Ground-state bootstrap of two coupled Kerr oscillators with two-photon driving

Bosonic modes a and b have, with no cut-off on the number of quanta,
  H = a†²a² − a†a + 2b†²b² − 2b†b − 3(b†² + b²) + 0.25(a†b + b†a).
Bound its lowest eigenvalue E₀ on both sides.

Bounds, including derived ones, are rounded outwards (lower ones down, upper ones up). Widths and growth factors come from the printed numbers, and keep two significant digits.

Means are taken in a ground state, averaged over (a, b) → (−a, −b) and complex conjugation, so they are real. The equations of motion are
  [a, H] = 2a†a² − a + 0.25b
  [b, H] = 4b†b² + 0.25a − 6b† − 2b
Stationarity, ⟨[O, H]⟩ = 0, gives
  O = a²: 4⟨a†a³⟩ + 0.5⟨ab⟩ = 0
  O = a†b: −2⟨a†b†a²⟩ + 4⟨b†²ab⟩ + 0.25⟨a†a⟩ − 6⟨ab⟩ − ⟨b†a⟩ − 0.25⟨b†b⟩ = 0
  O = ab: 2⟨a†a²b⟩ + 4⟨b†ab²⟩ + 0.25⟨a²⟩ − 3⟨ab⟩ − 6⟨b†a⟩ + 0.25⟨b²⟩ = 0
  O = b²: 8⟨b†b³⟩ + 0.5⟨ab⟩ − 12⟨b†b⟩ − 6 = 0
No operator lowers the ground energy, so ⟨O†[H, O]⟩ ≥ 0:
  O = a: −2⟨a†²a²⟩ + ⟨a†a⟩ − 0.25⟨b†a⟩ ≥ 0
  O = a†: 2⟨a†²a²⟩ + 3⟨a†a⟩ + 0.25⟨b†a⟩ − 1 ≥ 0
  O = b: −4⟨b†²b²⟩ − 0.25⟨b†a⟩ + 6⟨b²⟩ + 2⟨b†b⟩ ≥ 0
  O = b†: 4⟨b†²b²⟩ + 0.25⟨b†a⟩ − 6⟨b²⟩ + 6⟨b†b⟩ − 2 ≥ 0
  O = a†a: −0.25⟨b†a⟩ ≥ 0
  O = a†b: 2⟨a†²b†a²b⟩ − 4⟨a†b†²ab²⟩ − 0.25⟨a†b†a²⟩ + 6⟨a†ab²⟩ + 5⟨a†b†ab⟩ + 0.25⟨b†²ab⟩ − 4⟨b†²b²⟩ − 0.25⟨b†a⟩ + 6⟨b²⟩ + ⟨b†b⟩ ≥ 0

For a short certificate, H equals −10.2 + Σ v†Gv, where the positive pivots of G's Gaussian elimination show that it is a sum of squares:
  v = (b², b†b, a†a, b†², 1), G = [1.201, 0.23, 0, 0, −2.9; 0.23, 0.72, 0, −0.23, −1.608; 0, 0, 1, 0, −1.175; 0, −0.23, 0, 0.079, 0.36; −2.9, −1.608, −1.175, 0.36, 10.042], pivots ≈ 1.2, 0.68, 1.0, 7.4×10⁻⁴, 0.015
    v†Gv = a†²a² + 2b†²b² − 1.35a†a − 3(b†² + b²) − 2.18b†b + 10.2
  v = (b, a), G = [0.18, 0.25; 0.25, 0.35], pivots ≈ 0.18, 0.0028
    v†Gv = 0.35a†a + 0.25(a†b + b†a) + 0.18b†b
So E₀ ≥ −10.2.

By themselves, squares O†O with O above degree 2 add nothing, since their leading terms can't cancel. They count in the rows that impose both ⟨O†O⟩ ≥ 0 and ⟨O†[H, O]⟩ ≥ 0. The table has the least and greatest ⟨H⟩ that the constraints allow, for all O up to a degree, from exactly checked semidefinite duals. The width between them is relative to 0.664, the best upper bound's gain over the best coherent state, whose energy is about −8.804.

constraints | free moments | lower | upper | width | seconds
squares only | 25 | −9.671 | none | — | 0.03
both, degree 2 | 35 | −9.671 | −3.849 | 8.8 | 0.07
both, degree 3 | 76 | −9.602 | −9.193 | 0.62 | 0.4
both, degree 4 | 138 | −9.46780830 | −9.427 | 0.061 | 5
both, degree 5 | 225 | −9.467807917 | −9.467807916 | 1.5×10⁻⁹ | 65

A trial state with 30 oscillator states a mode gives E₀ ≤ −9.467807916. With constraints left out at degree 4, each bound's distance from the opposite end of the best interval, [−9.467807917, −9.467807916], grows by the factor in brackets:

restriction | lower | upper
O above degree 2 only annihilates | −9.635 (×4.4×10⁵) | −8.600 (×21)
O above degree 2 has at most one creation operator | −9.4698 (×5200) | −9.325 (×3.5)
no O above degree 2 mixes modes | −9.480 (×32000) | −9.302 (×4.1)
⟨O†[H, O]⟩ ≥ 0 only to degree 3, stationarity kept | −9.46780830 (×1.0) | −9.418 (×1.2)
⟨O†O⟩ only to degree 3 | −9.519 (×1.3×10⁵) | −9.387 (×2.0)

With ⟨H⟩ at most the trial state's energy, the constraints bound other means, beside uncertified values.

mean of | certified at degree 4 | an optimum with squares only
a†a | [1.06851, 1.06852] | 1.09
b†b | [2.09616, 2.09617] | 2.20
a†²a² | [0.24692, 0.24693] | 0.24
a†² + a² | [0.45356, 0.45357] | 0.36
a†b + b†a | [−1.97984, −1.97982] | −1.97
a†b† + ab | [−1.94646, −1.94645] | −1.88
a†b†ab | [2.22880, 2.22882] | 2.36

The best coherent state, rounded to a = −0.8 and b = 1.4, gives E₀ ≤ −8.787. On the Fock states |0, 2⟩, |1, 1⟩, |1, 3⟩, |1, 5⟩, |2, 2⟩,
  H = [0, 0.25√2, 0, 0, 0; 0.25√2, −3, −3√6, 0, 0; 0, −3√6, 5, −6√5, 0.25√6; 0, 0, −6√5, 29, 0; 0, 0, 0.25√6, 0, 0],
and the vector (−0.04, 1, 0.8, 0.28, −0.06) gives E₀ ≤ −8.92. The ratio ⟨a†²a²⟩/⟨a†a⟩² is in [0.2162, 0.2163], so the number distribution is narrower than Poisson's. The covariance of a†a and b†b is negative, in [−0.01100, −0.01094].